Cutting a C₂₃H₁₇ radical with four hexagons into fragments: lower bounds in the extended Hubbard model

The molecule is C₂₃H₁₇, with the SMILES [CH](c1ccccc1)c1cccc2ccc(-c3ccccc3)cc12. Its 23 carbons, numbered in that order, have one π orbital each, and the 26 bonds are 1–2–…–7, 8–9–…–21, 22–23, 1–8, 2–7, 8–23, 12–23, 15–22 and 16–21. The Hamiltonian is H = −t Σ hᵢⱼ + U Σ nᵢ↑nᵢ↓ + V Σ (nᵢ − 1)(nⱼ − 1), where hᵢⱼ = Σσ (c†ᵢσ cⱼσ + h.c.) hops along a bond. Here t = 1, U = 4 and V = 1.5 on the bonds, so energies are in units of t.

We bound E₀, the lowest energy of this finite lattice model with 23 π electrons, using interacting pieces of at most six atoms.

Bounds are rounded outwards (lower ones down, upper ones up). Gaps and percentages come from the printed numbers.

From above, the best determinant found gives −16.660 and a matrix-product state of bond dimension 300 gives E₀ ≤ −19.139, with a hopping energy of −28.6. For a lower bound, put xᵢ = nᵢ − 1 and qᵢ = xᵢ²/2. Since Σxᵢ = 0, the on-site terms equal 4Σqᵢ. If H is cut into pieces, E₀ is at least the sum of their lowest eigenvalues, each taken over all electron numbers N and spins S (Anderson's bound).

Start with the stars (an atom and its neighbours). Each term is shared equally among those of the 23 pieces that contain it. Like pieces share a row.

piece | how many | N, S | energy ≥
−(1/2)(h₁₂ + h₂₃ + h₂₇) + (4/3)(q₁ + q₃ + q₇) + q₂ + (3/4)(x₁x₂ + x₂x₃ + x₂x₇) | 1 | 4, 1 | −1.3898
−(1/2)(h₁₂ + h₁₈) + (4/3)q₁ + q₂ + q₈ + (3/4)(x₁x₂ + x₁x₈) | 2 | 3, 1/2 | −1.1369
−(1/2)(h₁₈ + h₈₉ + h₈,₂₃) + (4/3)(q₁ + q₉) + q₈ + q₂₃ + (3/4)(x₁x₈ + x₈x₉ + x₈x₂₃) | 4 | 4, 1 | −1.4255
−(1/2)(h₂₃ + h₃₄) + q₂ + (4/3)(q₃ + q₄) + (3/4)(x₂x₃ + x₃x₄) | 8 | 3, 1/2 | −1.0959
−(1/2)(h₃₄ + h₄₅) + (4/3)(q₃ + q₄ + q₅) + (3/4)(x₃x₄ + x₄x₅) | 7 | 3, 1/2 | −1.0521
−(1/2)(h₈,₂₃ + h₁₂,₂₃ + h₂₂,₂₃) + q₈ + q₁₂ + q₂₃ + (4/3)q₂₂ + (3/4)(x₈x₂₃ + x₁₂x₂₃ + x₂₂x₂₃) | 1 | 4, 1 | −1.4595

So E₀ ≥ −1.3898 − 2×1.1369 − 4×1.4255 − 8×1.0959 − 7×1.0521 − 1.4595 = −26.9570. The pieces' ground states disagree: ⟨h₈₉⟩ is 1.06 in {1, 8, 9, 23} but 1.45 in {8, 9, 10} (the symmetry-averaged trial state has 1.09), and ⟨q₂₂⟩ is 0.088 in {8, 12, 22, 23} but 0.220 in {15, 22, 23} (the trial state has 0.171). Moving a little of a term to the piece where it contributes the higher energy raises the sum.

The next table tunes the shares, then adds a free-electron piece that spans the whole graph (its minimum is −Σ|one-electron levels|), and then lets overlapping pieces trade terms Sᵢ·Sⱼ, xᵢxⱼ and longer hops that cancel in the sum. A linking piece is a bond that those rings miss, with its neighbours if that makes at most six.

pieces | how many | atoms in each | equal | tuned | free piece | trades | gap/hopping energy | seconds
bonds | 26 | 2 | −48.70 | −48.62 | −30.54 | −30.54 | 40% | 2.0
stars | 23 | 3–4 | −26.96 | −23.10 | −23.07 | −22.87 | 13% | 5.0
connected triples | 35 | 3 | −29.70 | −26.28 | −24.52 | −24.31 | 18% | 6.7
hexagons with linking pieces | 7 | 5–6 | −24.09 | −21.88 | −21.61 | −21.23 | 7.3% | 24
connected sets of four | 53 | 4 | −29.88 | −22.60 | −22.60 | −21.64 | 8.7% | 61
bonds with all their neighbours | 26 | 4–6 | −26.88 | −22.21 | −22.21 | −20.98 | 6.4% | 59

For the bonds with all their neighbours, the three steps remove 60%, 0% and 16% of the equal shares' gap.

Here is a whole certificate on the hexagons with linking pieces, with the shares from the column “free piece” rounded. A piece's slack is its mean in the trial state less its bound.

piece | copies | N, S | energy ≥ | slack
−0.9h₁₂ − 0.1h₁₈ − 0.8(h₂₃ + h₂₇) + 2.2q₁ + 4.7q₂ + 0.4(q₃ + q₇) − 0.1q₈ + 1.3x₁x₂ + 0.3x₁x₈ + x₂x₃ + x₂x₇ | 1 | 4, 0 or 6, 0 | −2.078 | 0.288
−0.1h₁₂ − 0.8h₁₈ − 0.6h₈₉ − 0.5h₈,₂₃ + 1.8q₁ − 0.1q₂ + 4.1q₈ + 0.4q₉ + q₂₃ + 0.2x₁x₂ + 1.2x₁x₈ + 0.8x₈x₉ + 1.6x₈x₂₃ | 1 | 4, 0 or 6, 0 | −1.585 | 0.351
−0.2(h₂₃ + h₂₇) − (h₃₄ + h₄₅ + h₅₆ + h₆₇) − 0.6q₂ + 3.6(q₃ + q₇) + 4(q₄ + q₅ + q₆) + 0.5(x₂x₃ + x₂x₇) + 1.5(x₃x₄ + x₄x₅ + x₅x₆ + x₆x₇) | 1 | 5, 1/2 or 7, 1/2 | −3.591 | 0.182
−0.3h₈₉ − (h₉,₁₀ + h₁₀,₁₁) − 0.5h₁₁,₁₂ − 0.1h₁₂,₂₃ + 3.6q₉ + 4(q₁₀ + q₁₁) + 1.6q₁₂ + 0.1q₂₃ + 0.7x₈x₉ − 0.1x₈x₂₃ + 1.5(x₉x₁₀ + x₁₀x₁₁ + x₁₁x₁₂) + 0.3x₁₂x₂₃ | 1 | 6, 0 | −2.261 | 0.275
−0.6h₁₂,₁₃ − 0.3h₁₂,₂₃ − 0.9h₁₃,₁₄ − 0.5(h₁₄,₁₅ + h₂₂,₂₃) − 0.4h₁₅,₂₂ + 2.4q₁₂ + 4q₁₃ + 3.7q₁₄ + 0.4q₁₅ + 3.5q₂₂ + 2.9q₂₃ + 1.5(x₁₂x₁₃ + x₁₃x₁₄ + x₂₂x₂₃) + 1.2x₁₂x₂₃ + 0.8x₁₄x₁₅ + 0.6x₁₅x₂₂ | 1 | 6, 0 | −2.399 | 0.544
−0.4(h₁₄,₁₅ + h₁₅,₂₂) − 0.9h₁₅,₁₆ − 0.7(h₁₆,₁₇ + h₁₆,₂₁) + 0.3q₁₄ + 3.6q₁₅ + 4.1q₁₆ + 0.5(q₁₇ + q₂₁ + q₂₂) + 0.7x₁₄x₁₅ + 1.5x₁₅x₁₆ + 0.9x₁₅x₂₂ + 0.8(x₁₆x₁₇ + x₁₆x₂₁) | 1 | 6, 0 | −2.387 | 0.369
−0.3(h₁₆,₁₇ + h₁₆,₂₁) − (h₁₇,₁₈ + h₁₈,₁₉ + h₁₉,₂₀ + h₂₀,₂₁) − 0.1q₁₆ + 3.5(q₁₇ + q₂₁) + 4(q₁₈ + q₁₉ + q₂₀) + 0.7(x₁₆x₁₇ + x₁₆x₂₁) + 1.5(x₁₇x₁₈ + x₁₈x₁₉ + x₁₉x₂₀ + x₂₀x₂₁) | 1 | 6, 0 | −3.775 | 0.125
−0.1(h₁₈ + h₈₉ + h₁₃,₁₄ + h₁₄,₁₅ + h₁₅,₁₆) − 0.5(h₈,₂₃ + h₁₁,₁₂ + h₂₂,₂₃) − 0.4h₁₂,₁₃ − 0.6h₁₂,₂₃ − 0.2h₁₅,₂₂ | 1 | free | −3.699 | 0.501

So E₀ ≥ −2.078 − 1.585 − 3.591 − 2.261 − 2.399 − 2.387 − 3.775 − 3.699 = −21.775. The slacks add up to 2.635, which is this certificate's gap up to rounding, and 21% of that lies in the piece on {12, 13, 14, 15, 22, 23}. The best entry in the table of all the cuts gives −20.98 ≤ E₀ ≤ −19.139.